Solvable potentials from below for a quadratic-plus-octic potential in three dimensions

(a) A particle in three dimensions has H = −∇² + V with V = 2r⁸ + r²/4 (ħ²/2m = 1). E₀ < E₁ < … are its levels among radial states. Bound the first levels from below, each by its own solvable potential, and enclose the spacing E₁ − E₀.
(b) As in (a), with V = 2r⁸ + r²/2.
(c) As in (a), with V = 2r⁸ + 9r².

Bounds are rounded outwards (lower ones down, upper ones up). Percentages and bounds on E₁ − E₀ come from the rounded numbers as printed.

(a) Here ∇²ψ = ψ″ + 2ψ′/r, with weight r².

By the min–max principle, V ≥ V₀ + C everywhere puts each level at least C above the matching level of V₀. The best V₀ can differ for each n.

Level n = 0. The harmonic potential V₀ = 4r² has levels eₙ = 2(4n + 3). Since
  V − V₀ + 9/4 = 2r⁸ − 15r²/4 + 9/4 = (r² − 3/4)²(2r⁴ + 3r² + 23/8) + (1/2)(r² − 9/8)² ≥ 0
min–max gives E₀ ≥ 6 − 9/4 = 15/4.

Level n = 1. The harmonic potential V₀ = 9r² has levels eₙ = 3(4n + 3). Since
  V − V₀ + 34/5 = 2r⁸ − 35r²/4 + 34/5 = r²(r² − 1)²(2r² + 4) + 6(r² − 17/16)² + 17/640 ≥ 0
min–max gives E₁ ≥ 21 − 34/5 = 71/5.

Level n = 2. The harmonic potential V₀ = 16r² has levels eₙ = 4(4n + 3). Since
  V − V₀ + 119/8 = 2r⁸ − 63r²/4 + 119/8 = 2(r⁴ − 5/3)² + (20/3)(r² − 189/160)² + 197/11520 ≥ 0
min–max gives E₂ ≥ 44 − 119/8 = 233/8.

Upper bounds. The eigenvalues of H on any two-dimensional subspace, its Ritz values, lie above E₀ and E₁ in turn. Take φ = e^(−2r²) and the orthogonal χ = (r² − 3/8)φ. Matrix elements are taken as (g, Hh) = ∫(g′h′ + Vgh). Averaging over the normalized φ², ⟨rⁿ⁺²⟩/⟨rⁿ⟩ = (n + 3)/8, so ⟨r²⟩ = 3/8, ⟨r⁴⟩ = 15/64, ⟨r⁶⟩ = 105/512, ⟨r⁸⟩ = 945/4096, ⟨r¹⁰⟩ = 10395/32768 and ⟨r¹²⟩ = 135135/262144. Then
  (φ, Hφ) = ⟨2r⁸ + 65r²/4⟩ = 945/2048 + 195/32 = 13425/2048
  (φ, Hχ) = ⟨2r¹⁰ − 3r⁸/4 + 65r⁴/4 − 451r²/32⟩ = 10395/16384 − 2835/16384 + 975/256 − 1353/256 = −2079/2048
  (χ, Hχ) = ⟨2r¹² − 3r¹⁰/2 + 9r⁸/32 + 65r⁶/4 − 451r⁴/16 + 3145r²/256⟩ = 135135/131072 − 31185/65536 + 8505/131072 + 6825/2048 − 6765/1024 + 9435/2048 = 127995/65536
  ‖χ‖² = ⟨r⁴ − 3r²/4 + 9/64⟩ = 15/64 − 9/32 + 9/64 = 3/32
The Ritz values solve (E − 13425/2048)(E − 42665/2048) = 1440747/131072, so E₀ ≤ 28045/2048 − √((3655/512)² + 1440747/131072) < 5.9 and E₁ ≤ 28045/2048 + √((3655/512)² + 1440747/131072) < 21.6.

So 3.7 ≤ E₀ ≤ 5.9 and 14.2 ≤ E₁ ≤ 21.6, which gives 8.3 ≤ E₁ − E₀ ≤ 17.9. Numerically (not certified) the levels are 5.60, 20.11 and 41.00, so the lower bounds 3.7, 14.2 and 29.1 miss by 13%, 41% and 82% of the first spacing.

(b) Level n = 0. The harmonic potential V₀ = 4r² has levels eₙ = 2(4n + 3). Since
  V − V₀ + 2 = 2r⁸ − 7r²/2 + 2 = 2(r⁴ − 7/12)² + (7/3)(r² − 3/4)² + 1/144 ≥ 0
min–max gives E₀ ≥ 6 − 2 = 4.

Level n = 1. The harmonic potential V₀ = 9r² has levels eₙ = 3(4n + 3). Since
  V − V₀ + 33/5 = 2r⁸ − 17r²/2 + 33/5 = (r² − 1)²(2r⁴ + 4r² + 5) + (r² − 5/4)² + 3/80 ≥ 0
min–max gives E₁ ≥ 21 − 33/5 = 72/5.

Level n = 2. The harmonic potential V₀ = 16r² has levels eₙ = 4(4n + 3). Since
  V − V₀ + 29/2 = 2r⁸ − 31r²/2 + 29/2 = 2(r⁴ − 31/20)² + (31/5)(r² − 5/4)² + 3/400 ≥ 0
min–max gives E₂ ≥ 44 − 29/2 = 59/2.

Upper bounds. Take φ = e^(−2r²) and the orthogonal χ = (r² − 3/8)φ. Averaging over the normalized φ², ⟨rⁿ⁺²⟩/⟨rⁿ⟩ = (n + 3)/8, so ⟨r²⟩ = 3/8, ⟨r⁴⟩ = 15/64, ⟨r⁶⟩ = 105/512, ⟨r⁸⟩ = 945/4096, ⟨r¹⁰⟩ = 10395/32768 and ⟨r¹²⟩ = 135135/262144. Then
  (φ, Hφ) = ⟨2r⁸ + 33r²/2⟩ = 945/2048 + 99/16 = 13617/2048
  (φ, Hχ) = ⟨2r¹⁰ − 3r⁸/4 + 33r⁴/2 − 227r²/16⟩ = 10395/16384 − 2835/16384 + 495/128 − 681/128 = −2031/2048
  (χ, Hχ) = ⟨2r¹² − 3r¹⁰/2 + 9r⁸/32 + 33r⁶/2 − 227r⁴/8 + 1577r²/128⟩ = 135135/131072 − 31185/65536 + 8505/131072 + 3465/1024 − 3405/512 + 4731/1024 = 129339/65536
  ‖χ‖² = ⟨r⁴ − 3r²/4 + 9/64⟩ = 15/64 − 9/32 + 9/64 = 3/32
The Ritz values solve (E − 13617/2048)(E − 43113/2048) = 1374987/131072, so E₀ ≤ 28365/2048 − √((3687/512)² + 1374987/131072) < 6.0 and E₁ ≤ 28365/2048 + √((3687/512)² + 1374987/131072) < 21.8.

So 4.0 ≤ E₀ ≤ 6.0 and 14.4 ≤ E₁ ≤ 21.8, which gives 8.4 ≤ E₁ − E₀ ≤ 17.8. Numerically (not certified) the levels are 5.73, 20.29 and 41.22, so the lower bounds 4.0, 14.4 and 29.5 miss by 12%, 40% and 80% of the first spacing.

(c) Level n = 0. The harmonic potential V₀ = 169r²/16 has levels eₙ = (13/4)(4n + 3). Since
  V − V₀ + 3/4 = 2r⁸ − 25r²/16 + 3/4 = (r² − 1/2)²(2r⁴ + 2r² + 21/32) + (27/32)(r² − 5/6)² ≥ 0
min–max gives E₀ ≥ 39/4 − 3/4 = 9.

Level n = 1. The harmonic potential V₀ = 16r² has levels eₙ = 4(4n + 3). Since
  V − V₀ + 41/8 = 2r⁸ − 7r² + 41/8 = (r² − 1)²(2r⁴ + 4r² + 4) + 2(r² − 3/4)² ≥ 0
min–max gives E₁ ≥ 28 − 41/8 = 183/8.

Level n = 2. The harmonic potential V₀ = 25r² has levels eₙ = 5(4n + 3). Since
  V − V₀ + 121/8 = 2r⁸ − 16r² + 121/8 = 2(r⁴ − 8/5)² + (32/5)(r² − 5/4)² + 1/200 ≥ 0
min–max gives E₂ ≥ 55 − 121/8 = 319/8.

Upper bounds. Take φ = e^(−5r²/2) and the orthogonal χ = (r² − 3/10)φ. Averaging over the normalized φ², ⟨rⁿ⁺²⟩/⟨rⁿ⟩ = (n + 3)/10, so ⟨r²⟩ = 3/10, ⟨r⁴⟩ = 3/20, ⟨r⁶⟩ = 21/200, ⟨r⁸⟩ = 189/2000, ⟨r¹⁰⟩ = 2079/20000 and ⟨r¹²⟩ = 27027/200000. Then
  (φ, Hφ) = ⟨2r⁸ + 34r²⟩ = 189/1000 + 51/5 = 10389/1000
  (φ, Hχ) = ⟨2r¹⁰ − 3r⁸/5 + 34r⁴ − 101r²/5⟩ = 2079/10000 − 567/10000 + 51/10 − 303/50 = −1011/1250
  (χ, Hχ) = ⟨2r¹² − 6r¹⁰/5 + 9r⁸/50 + 34r⁶ − 202r⁴/5 + 653r²/50⟩ = 27027/100000 − 6237/50000 + 1701/100000 + 357/100 − 303/50 + 1959/500 = 79527/50000
  ‖χ‖² = ⟨r⁴ − 3r²/5 + 9/100⟩ = 3/20 − 9/50 + 9/100 = 3/50
The Ritz values solve (E − 10389/1000)(E − 26509/1000) = 340707/31250, so E₀ ≤ 18449/1000 − √((403/50)² + 340707/31250) < 9.74 and E₁ ≤ 18449/1000 + √((403/50)² + 340707/31250) < 27.16.

So 9.00 ≤ E₀ ≤ 9.74 and 22.87 ≤ E₁ ≤ 27.16, which gives 13.13 ≤ E₁ − E₀ ≤ 18.16. Numerically (not certified) the levels are 9.710, 26.431 and 48.625, so the lower bounds 9.00, 22.87 and 39.87 miss by 4.2%, 21% and 52% of the first spacing.